Rydberg blockade on a 23-site patch of the kagome lattice, at detuning Δ = 1

23 atoms sit on a triangular grid of spacing 1 (dots are empty):
   .   1   .   2
 3   4   5   6   7
   8   .   9   .
10  11  12  13  14
   .  15   .  16
17  18  19  20  21
  22   .  23   .
A radius of 1.3 blockades 36 pairs. No such pair may be doubly excited. In units of half the Rabi frequency, H = −Σ σˣᵢ − Δk on the allowed configurations, where k counts excited atoms and Δ = 1. Bound the lowest energy E₀.

Bounds, including those on Hψ/ψ, ⟨k⟩ and the cliques' levels, are rounded outwards (lower ones down, upper ones up). Widths come from the printed bounds.

Keeping the blockade only inside the cliques {1,4,5}, {2,6,7}, {3}, {8,10}, {9}, {11,12,15}, {13,14,16}, {17,18,22}, {19,20,23}, {21} enlarges the space, which can only lower the energy. Each clique is then a superatom whose drive grows as √size, with lowest level −(1 + √(1 + 4×3))/2 > −2.303, −(1 + √(1 + 4×2))/2 = −2 and −(1 + √(1 + 4×1))/2 > −1.619, so E₀ ≥ −6×2.303 − 2 − 3×1.619 = −20.675.

Off-diagonal elements are ≤ 0, so E₀ ≥ min Hψ/ψ for any ψ > 0 (Barta). The N(k) configurations with k excitations leave at most F(k) atoms free to be excited. Take ψ = 0.91ᵏ. Then Hψ/ψ (last column) is lowest for an excited set that leaves the most free:
k | N | such a set | its free atoms | F | −k/0.91 − k − 0.91F ≥
0 | 1 | {} | {1…23} | 23 | −20.93
1 | 23 | {1} | {2,3,6…23} | 20 | −20.3
2 | 217 | {1,3} | {2,6,7,9…23} | 18 | −20.58
3 | 1091 | {1,3,10} | {2,6,7,9,12…23} | 16 | −20.86
4 | 3181 | {1,2,3,10} | {9,12…23} | 13 | −20.23
5 | 5495 | {1,3,10,14,21} | {2,6,7,9,12,15,17,18,19,22,23} | 11 | −20.51
6 | 5531 | {1,3,10,14,21,23} | {2,6,7,9,12,15,17,18,22} | 9 | −20.79
7 | 3085 | {1,2,3,9,10,14,21} | {15,17,18,19,22,23} | 6 | −20.16
8 | 875 | {1,2,3,9,10,14,21,23} | {15,17,18,22} | 4 | −20.44
9 | 109 | {1,2,3,9,10,14,15,21,23} | {17,22} | 2 | −20.72
10 | 4 | {1,2,3,9,10,14,15,17,21,23} | {} | 0 | −20.99
So this ψ gives E₀ ≥ −20.99. From above, ψ = 0.9ᵏ weights the rows by N×0.81ᵏ ≈ 1, 18.6, 142, 580, 1369, 1916, 1562, 706, 162, 16.4, 0.486. The unrounded weights give ⟨k⟩ ≥ 5.076, so E₀ ≤ −(1 + 2/0.9)⟨k⟩ ≤ −16.35.

Now let ψ be any function of k. Barta gives E₀ ≥ −20.48 if every ratio r(k) = ψ(k+1)/ψ(k) has F(k)r(k) ≤ 20.48 − k − k/r(k−1). Rounding each down:
  r(0) = 20.48/23 → 0.8904
  r(1) = (20.48 − 1 − 1/0.8904)/20 → 0.9178
  r(2) = (20.48 − 2 − 2/0.9178)/18 → 0.9056
  r(3) = (20.48 − 3 − 3/0.9056)/16 → 0.8854
  r(4) = (20.48 − 4 − 4/0.8854)/13 → 0.9201
  r(5) = (20.48 − 5 − 5/0.9201)/11 → 0.9132
  r(6) = (20.48 − 6 − 6/0.9132)/9 → 0.8788
  r(7) = (20.48 − 7 − 7/0.8788)/6 → 0.919
  r(8) = (20.48 − 8 − 8/0.919)/4 → 0.9437
  r(9) = (20.48 − 9 − 9/0.9437)/2 → 0.9715
and finally 20.48 − 10 − 10/0.9715 ≈ 0.19 ≥ 0. This is a tridiagonal eigenproblem with squared off-diagonals (k+1)F(k) = 23, 40, 54, 64, 65, 66, 63, 48, 36, 20. Rayleigh's upper bound replaces F(k) by its mean (k+1)N(k+1)/N(k), giving 23, 2²×217/23 ≈ 37.7, 3²×1091/217 ≈ 45.2, 4²×3181/1091 ≈ 46.7, 5²×5495/3181 ≈ 43.2, 6²×5531/5495 ≈ 36.2, 7²×3085/5531 ≈ 27.3, 8²×875/3085 ≈ 18.2, 9²×109/875 ≈ 10.1, 10²×4/109 ≈ 3.67.

Or each excited atom brings its own factor:
atoms | neighbours | factor | true occupation ≈
1, 23 | 1: {4,5} | 1.18 | 0.60
2, 7, 17, 22 | 2: {6,7} | 0.91 | 0.30
3, 21 | 3: {4,8} | 1.29 | 0.64
10, 14 | 10: {8,11} | 1.25 | 0.61
4, 20 | 4: {1,3,5,8} | 0.38 | 0.02
5, 19 | 5: {1,4,6,9} | 0.65 | 0.05
6, 18 | 6: {2,5,7,9} | 0.56 | 0.04
8, 16 | 8: {3,4,10,11} | 0.39 | 0.02
9, 15 | 9: {5,6,12,13} | 1.1 | 0.46
11, 13 | 11: {8,10,12,15} | 0.5 | 0.04
12 | 12: {9,11,13,15} | 0.7 | 0.08
Of the 19,612 configurations, none is worse than the first of these three:
  none excited, all free: −2×1.18 − 4×0.91 − 2×1.29 − 2×0.38 − 2×0.65 − 2×0.56 − 2×0.39 − 2×1.1 − 2×1.25 − 2×0.5 − 0.7 ≥ −18.940
  {2,4,9,10,14,15,17,20} excited, none free: −8 − 2/0.91 − 2/0.38 − 2/1.1 − 2/1.25 ≥ −18.880
  {1,2,3,9,10,14,15,17,20} excited, none free: −9 − 1/1.18 − 2/0.91 − 1/1.29 − 2/1.1 − 2/1.25 − 1/0.38 ≥ −18.871
So E₀ ≥ −18.940, against −20.99 with one factor.

Barta's and Rayleigh's bounds, each optimized separately, with parameters counted after symmetry and widths relative to the 7.5076 that driving provably gains below −10:
  ψ(k), from the two tridiagonal eigenvalues (10 parameters): [−20.4774, −16.4109], 54%
  a factor per excited atom (11 parameters, 0.2 s): [−18.8825, −17.4687], 19%
  × a function of k (20 parameters, 0.4 s): [−18.3025, −17.4749], 11%
  × a factor per free atom (27 parameters, 0.8 s): [−17.7015, −17.5047], 2.6%
  × pair factors at distance 2 in the blockade graph (45 parameters, 3 s): [−17.6248, −17.5054], 1.6%
  eigenvector (all 19,612 configurations): [−17.5077, −17.5076]

Elsewhere ψ(k) gives [−5.02, −4.76] at Δ = −4, [−14.84, −12.11] at Δ = 0, [−27.54, −22.77] at Δ = 2 and [−201.00, −200.18] at Δ = 20. For large Δ the ends approach −10Δ − 20/Δ and −10Δ − 3.67/Δ.